A ring of 24 squares around 1/3 of a flux quantum

· A B C D E
F G H ○ ○ I
J ○ ○ ○ K L
M N O P Q ·
R S T U V ·
W X · · · ·

A flux f = 1/3 threads the hole ○, and the lettered unit squares are field-free, with Neumann walls. Bound the lowest eigenvalue λ₁ of the continuum magnetic Laplacian.

Bounds, including those on the difference between two levels, are rounded outwards (lower ones down, upper ones up). Gaps and that difference come from the printed bounds.

For an upper bound, let ψ have constant modulus, and let its phase change only across the strips from the hole to the outside: C, D, I and J of length 1; AG, BH, KL, OT and PU of length 2; FGH, KQV and NSX of length 3. They cross at right angles in G, H and K, and add like resistors, to Σ1/length = 15/2, so λ₁ ≤ (2π/3)²/(24×15/2) ≤ 0.0244.

From below, split ψ into its means on the squares and a remainder, which costs at least π². That gives 1/λ₁ ≤ 1/a + 1/π², where a is the lowest level of the squares' graph Laplacian, with the phase 2π/3 on MN, RS and WX. Less 0.013, that matrix has these Gaussian pivots:

square | neighbours | diagonal | pivot
A | B G | 1.987 | 1.987
B | A C H | 2.987 | 2.484
C | B D | 1.987 | 1.584
D | C E | 1.987 | 1.356
E | D I | 1.987 | 1.249
F | G J | 1.987 | 1.987
G | A F H | 2.987 | 1.833
H | B G | 1.987 | 0.496
I | E L | 1.987 | 1.100
J | F M | 1.987 | 1.067
K | L Q | 1.987 | 1.987
L | I K | 1.987 | 0.553
M | J N R | 2.987 | 2.013
N | M O S | 2.987 | 2.490
O | N P T | 2.987 | 2.585
P | O Q U | 2.987 | 2.600
Q | K P V | 2.987 | 1.635
R | M S W | 2.987 | 2.371
S | N R T X | 3.987 | 2.868
T | O S U | 2.987 | 2.001
U | P T V | 2.987 | 1.766
V | Q U | 1.987 | 0.420
W | R X | 1.987 | 1.359
X | S W | 1.987 | 0.00056

All 24 are positive, so a > 0.013 and λ₁ ≥ 0.0129. On Crouzeix–Raviart triangles of diameter h:

h | edges | Liu's bound | linear Ritz | gap/Ritz | time
1 | 162 | 0.0147 | 0.0184 | 20% | 20 ms
1/2 | 612 | 0.0155 | 0.0171 | 9.4% | 50 ms
1/4 | 2376 | 0.01597 | 0.01656 | 3.6% | 90 ms
1/8 | 9360 | 0.01614 | 0.01638 | 1.5% | 0.3 s

Given Liu's bound on a higher level, Lehmann–Goerisch with quartic elements encloses two.

f | graph bound | given | λ₁ | λ₂ | strips' bound
1/12 | 0.000854 | λ₃ ≥ 0.202 | 0.001064 to 0.001065 | 0.1225 to 0.1226 | π²/6480 ≤ 0.00153
1/6 | 0.00338 | λ₃ ≥ 0.22 | 0.004229 to 0.004231 | 0.1073 to 0.1074 | π²/1620 ≤ 0.00610
1/4 | 0.00752 | λ₃ ≥ 0.241 | 0.009390 to 0.009391 | 0.09042 to 0.09043 | π²/720 ≤ 0.0138
1/3 | 0.0129 | λ₃ ≥ 0.262 | 0.01625 to 0.01626 | 0.07444 to 0.07446 | π²/405 ≤ 0.0244
5/12 | 0.0189 | λ₃ ≥ 0.278 | 0.02382 to 0.02383 | 0.06119 to 0.06121 | 5π²/1296 ≤ 0.0381
1/2 | 0.0223 | λ₃ ≥ 0.284 | 0.02812 to 0.02813 | 0.05498 to 0.05499 | π²/180 ≤ 0.0549

At f = 1/2 they avoid crossing by 0.0268 to 0.0269, and the lower quartic state has these probabilities, in percent and uncertified:

  · 1.8 1.1 0.3 0.1 0.4
3.3 2.2 1.5   ○   ○ 1.3
4.6   ○   ○   ○ 3.7 2.5
6.1 6.5 6.5 5.9 5.0   ·
6.9 7.0 6.7 6.2 5.8   ·
7.3 7.3   ·   ·   ·   ·